Closed-form bounds for a C₂₄H₁₆ hydrocarbon with five hexagons in the Hubbard model

The molecule is C₂₄H₁₆, with the SMILES C(C1=CC=CC=C1)=C1C=CC2=C3C1=CC1=CC=CC=C1C3=CC=C2. Its 24 carbons, numbered in that order, have one π orbital each, and the 28 bonds are 1–2–…–7, 8–9–…–24, 1–8, 2–7, 8–13, 11–24, 12–21 and 15–20. The Hamiltonian is H = −t Σ hᵢⱼ + U Σ nᵢ↑nᵢ↓, where hᵢⱼ = Σσ (c†ᵢσ cⱼσ + h.c.) hops along a bond. Here t = 1 and U = 3, so energies are in units of t.

We bracket E₀, the lowest energy of this finite lattice model with 24 π electrons, from the bond graph and its spectrum. Working figures are rounded, while bounds come from interval arithmetic.

Bounds are rounded outwards (lower ones down, upper ones up), and working figures to the nearest. Gaps and percentages come from the printed bounds, and a percentage after “at least” is rounded down.

The graph is bipartite, with the 12 atoms 1, 3, 5, 7, 9, 11, 13, 15, 17, 19, 21 and 23 on one sublattice and 12 on the other, so by Lieb's theorem the ground state has spin 0. Its adjacency matrix A has no zero eigenvalues, and the eigenvalues are ±x, where y = x² solves y¹² − 28y¹¹ + 338y¹⁰ − … + 100 = 0. So x = 2.54769, 2.18399, 2.06032, 1.83012, 1.49867, 1.36517, 1.20269, 1 (three times), 0.71861 and 0.26956. Dropping the repulsion gives E₀ ≥ −2Σx ≥ −33.354.

At half filling the repulsion equals 1.5Σ(nᵢ − 1)². Give each atom all of its repulsion and half of each hop. Its d neighbours act as one orbital with hopping √d/2, so that star's lowest energy is 0.75 − √(0.5625 + d). With 16 of degree 2 and eight of degree 3, E₀ ≥ −16×0.8508 − 8×1.1375 = −22.7128.

Langer and Mattis's bound splits H − 18 by spin, into two copies of Tσ + 0.75Σsᵢ(nᵢσ − ½), where Tσ is one spin's hopping and sᵢ = 2nᵢ,−σ − 1 = ±1 is conserved. With s the diagonal matrix of those signs, each is at least −½tr√(A² + 0.5625 − 0.75(As + sA)). Changing sign on one sublattice reverses only the last term, so by concavity it can be dropped:
E₀ ≥ 18 − tr√(A² + 0.5625) ≈ 18 − 2(2.6558 + 2.3092 + 2.1926 + 1.9778 + 1.6759 + 1.5576 + 1.4174 + 3×1.2500 + 1.0387 + 0.7970) = −20.7440, and the certified bound is E₀ ≥ −20.744.

Counting closed walks avoids the eigenvalues. From tr A² = 56, Jensen's inequality gives E₀ ≥ 18 − 24√(7/3 + 0.5625) ≥ −22.842. The graph has 28 bonds, 40 two-bond paths, 58 three-bond paths, eight three-armed stars and five 6-cycles, so tr A⁴ = 2×28 + 4×40 = 216 and tr A⁶ = 2×28 + 12×40 + 6×58 + 12×8 + 12×5 = 1040. The Gauss rule with these moments of y = x² has nodes at the roots of 32y² − 201y + 181, 1.0895 and 5.1918, with weights 16.7229 and 7.2771. It can only overestimate √(y + 0.5625), whose fourth derivative is negative, so E₀ ≥ −20.951, which recovers 90% of the 2.098 that Jensen lost.

For upper bounds, let the two spins fill the negative levels of −A with opposite staggered potentials ±Δ. At Δ = 0.8, with ω = √(x² + Δ²), each eigenvalue ±x contributes −x²/ω to the hopping energy and Δ/ω to the total staggered moment.

x | eigenvalues | ω | x²/ω | Δ/ω
2.54769 | 2 | 2.6703 | 2.4307 | 0.2996
2.18399 | 2 | 2.3259 | 2.0507 | 0.3440
2.06032 | 2 | 2.2102 | 1.9206 | 0.3620
1.83012 | 2 | 1.9973 | 1.6769 | 0.4005
1.49867 | 2 | 1.6988 | 1.3221 | 0.4709
1.36517 | 2 | 1.5823 | 1.1778 | 0.5056
1.20269 | 2 | 1.4445 | 1.0014 | 0.5538
1.00000 | 6 | 1.2806 | 0.7809 | 0.6247
0.71861 | 2 | 1.0754 | 0.4802 | 0.7439
0.26956 | 2 | 0.8442 | 0.0861 | 0.9476

The hopping energy is −28.9784, and the moment per atom is m = 0.54183. Each atom's double occupancy is (1 − mᵢ²)/4, and uneven moments only lower the total, so this spin-density wave's repulsion is at most 18(1 − m²) ≈ 12.7156, and E₀ ≤ −16.262. A self-consistent unrestricted determinant reaches −16.311, with |n↑ − n↓| = 0.66 (1), 0.62 (14), 0.60 (9, 10, 24), 0.59 (3, 7, 16, 22), 0.58 (19), 0.57 (5, 17, 18), 0.56 (4, 6, 23), 0.49 (8), 0.48 (13, 20), 0.47 (2, 21) and 0.46 (11, 12, 15) on the atoms in brackets.

The free determinant Φ can also be mixed with Σ(nᵢ↑ − ½)(nᵢ↓ − ½)Φ. Φ's bond orders pᵢⱼ = (sign A)ᵢⱼ run from 0.421 on 8–13 to 0.788 on 9–10. Before rounding, they have Σp⁴ = 4.1057 over all pairs and Σp³ = 6.3156 over bonds. By Wick's theorem the new state has norm² v = (24 + 2×4.1057)/16 = 2.0132, and lies (33.3536 + 2×6.3156)/(4v) = 5.7104 above Φ. This two-state mixture has about −15.3536 + 2.8552 − √(2.8552² + 9v), and gives E₀ ≤ −17.623.

A product of singlets puts the six-electron ground state on the hexagons {2, 3, 4, 5, 6, 7}, {11, 12, 21, 22, 23, 24} and {15, 16, 17, 18, 19, 20} (at most −4.4333 each) and the two-electron one on 1–8, 9–10 and 13–14 (1.5 − √6.25 = −1.0000 each). The other seven bonds average to zero, so E₀ ≤ −16.299.

With the two-state mixture, −20.744 ≤ E₀ ≤ −17.623, a gap of 18% of that state's binding energy from separate atoms. A matrix-product state of bond dimension 200 reaches −18.881, so at least 40% of that gap is on the upper side. Redoing the closed-form constructions at other U, with Δ retuned (to 0, the free determinant, for U ≤ 1), gives:

U | E₀ ≥ | ≤ spin-density wave | ≤ two-state mixture | ≤ product of singlets | gap to the best of these
0.5 | −30.542 | −30.353 | −30.440 | −27.122 | 0.34%
1 | −28.075 | −27.353 | −27.686 | −24.487 | 1.4%
2 | −23.976 | −21.354 | −22.523 | −19.936 | 6.5%
4 | −18.165 | −12.876 | −12.851 | −13.491 | 35%
8 | −11.778 | −6.841 | 5.797 | −7.560 | 56%
16 | −6.631 | −3.479 | 42.621 | −3.919 | 69%